A particle in a wavy disc with the harmonics 3, 5 and 6

A hard wall follows (0.6ρ cos t, ρ sin t), with ρ = 1 + 0.1 cos 3t − 0.05 cos 5t − 0.02 cos 6t. Bound the lowest eigenvalue λ of the continuum −∇² inside.

Bounds, including those on the sums u and v, are rounded outwards (lower ones down, upper ones up). Percentages come from the printed bounds.

The area is 0.60387π, so Faber–Krahn gives λ ≥ 9.576. In polar coordinates, these two sums solve −∇²ψ = k²ψ exactly, for k = 3.28 and 3.4:

u = J₀(3.28r) + 0.12 J₁(3.28r) cos θ − 0.72 J₂(3.28r) cos 2θ + 0.15 J₃(3.28r) cos 3θ − 0.36 J₄(3.28r) cos 4θ − 2.1 J₅(3.28r) cos 5θ − 4.4 J₆(3.28r) cos 6θ
v = J₀(3.4r) + 0.11 J₁(3.4r) cos θ − 0.59 J₂(3.4r) cos 2θ + 0.2 J₃(3.4r) cos 3θ − 0.58 J₄(3.4r) cos 4θ − 1.9 J₅(3.4r) cos 5θ − 2.8 J₆(3.4r) cos 6θ

Along the part of the wall that symmetry doesn't repeat, with each term rounded to four decimals and left out if that gives zero:

t | r, θ | u on the wall | v on the wall
0° | 0.618, 0.0° | 0.2083 + 0.0690 − 0.2584 + 0.0200 − 0.0128 − 0.0157 − 0.0057 = 0.0047 | 0.1659 + 0.0625 − 0.2212 + 0.0291 − 0.0235 − 0.0168 − 0.0045 = −0.0085
15° | 0.671, 24.1° | 0.1092 + 0.0609 − 0.1901 + 0.0075 + 0.0019 + 0.0116 + 0.0074 = 0.0084 | 0.0649 + 0.0545 − 0.1618 + 0.0108 + 0.0034 + 0.0124 + 0.0058 = −0.0100
30° | 0.767, 43.9° | −0.0558 + 0.0427 − 0.0124 − 0.0219 + 0.0270 + 0.0325 + 0.0022 = 0.0143 | −0.1001 + 0.0372 − 0.0104 − 0.0315 + 0.0490 + 0.0344 + 0.0017 = −0.0197
45° | 0.795, 59.0° | −0.1011 + 0.0289 + 0.1559 − 0.0355 + 0.0170 − 0.0211 − 0.0234 = 0.0207 | −0.1445 + 0.0249 + 0.1305 − 0.0509 + 0.0309 − 0.0223 − 0.0181 = −0.0495
60° | 0.784, 70.9° | −0.0827 + 0.0188 + 0.2576 − 0.0290 − 0.0068 − 0.0461 − 0.0090 = 0.1028 | −0.1265 + 0.0163 + 0.2161 − 0.0416 − 0.0124 − 0.0489 − 0.0070 = −0.0040
75° | 0.862, 80.9° | −0.1960 + 0.0076 + 0.3278 − 0.0192 − 0.0318 − 0.0502 + 0.0210 = 0.0592 | −0.2356 + 0.0064 + 0.2714 − 0.0273 − 0.0573 − 0.0530 + 0.0162 = −0.0792
90° | 1.020, 90.0° | −0.3539 + 0.3417 − 0.0652 + 0.0888 = 0.0114 | −0.3755 + 0.2729 − 0.1157 + 0.0680 = −0.1503
105° | 1.095, 99.1° | −0.3909 − 0.0019 + 0.3051 + 0.0275 − 0.0632 + 0.1334 + 0.0734 = 0.0834 | −0.4003 − 0.0008 + 0.2377 + 0.0379 − 0.1112 + 0.1383 + 0.0559 = −0.0425
120° | 1.013, 109.1° | −0.3490 − 0.0083 + 0.2695 + 0.0457 − 0.0150 + 0.1368 − 0.0357 = 0.0440 | −0.3717 − 0.0058 + 0.2157 + 0.0639 − 0.0266 + 0.1427 − 0.0273 = −0.0091
135° | 0.854, 121.0° | −0.1852 − 0.0253 + 0.1619 + 0.0409 + 0.0214 + 0.0287 − 0.0344 = 0.0080 | −0.2254 − 0.0212 + 0.1342 + 0.0582 + 0.0386 + 0.0303 − 0.0266 = −0.0119
150° | 0.704, 136.1° | 0.0501 − 0.0465 − 0.0115 + 0.0181 + 0.0203 − 0.0222 + 0.0014 = 0.0097 | 0.0053 − 0.0413 − 0.0098 + 0.0262 + 0.0369 − 0.0236 + 0.0011 = −0.0052
165° | 0.598, 155.9° | 0.2461 − 0.0634 − 0.1654 − 0.0056 + 0.0012 − 0.0068 + 0.0039 = 0.0100 | 0.2047 − 0.0577 − 0.1419 − 0.0082 + 0.0023 − 0.0073 + 0.0030 = −0.0051
180° | 0.558, 180.0° | 0.3224 − 0.0698 − 0.2257 − 0.0155 − 0.0089 + 0.0098 − 0.0032 = 0.0091 | 0.2834 − 0.0639 − 0.1943 − 0.0226 − 0.0163 + 0.0105 − 0.0025 = −0.0057

A fine grid with a bound on the second derivative proves u ≥ 0.0041 and v ≤ −0.0033 on the whole wall. As v(0) = 1, a nodal domain of v lies inside, so λ ≤ 3.4² = 11.56. If u were negative somewhere inside, that nodal domain would have the level 3.28², and so by Faber–Krahn an area of at least 0.5375π. For r ≤ 0.3, |Jₘ(x)| ≤ (x/2)ᵐ/m! gives u ≥ J₀(0.984) − 0.151 > 0. The remaining area 0.51387π is too small. So u is positive, and by Barta λ ≥ 3.28² = 10.7584. Linear programs for the coefficients, which must leave a margin for the gaps in the grid, give:

highest order | lower | upper | gap/upper | time
0 | 4.8 | 18.6 | 74% | 0.2 s
1 | 5.2 | 16.7 | 69% | 0.4 s
2 | 10.0 | 12.8 | 22% | 0.4 s
4 | 10.1 | 12.1 | 17% | 0.5 s
7 | 10.87 | 11.45 | 5.1% | 0.6 s
11 | 11.02 | 11.34 | 2.8% | 0.9 s
17 | 11.09 | 11.27 | 1.6% | 1.5 s

The best lower bound, 11.09, beats Faber–Krahn by 16%.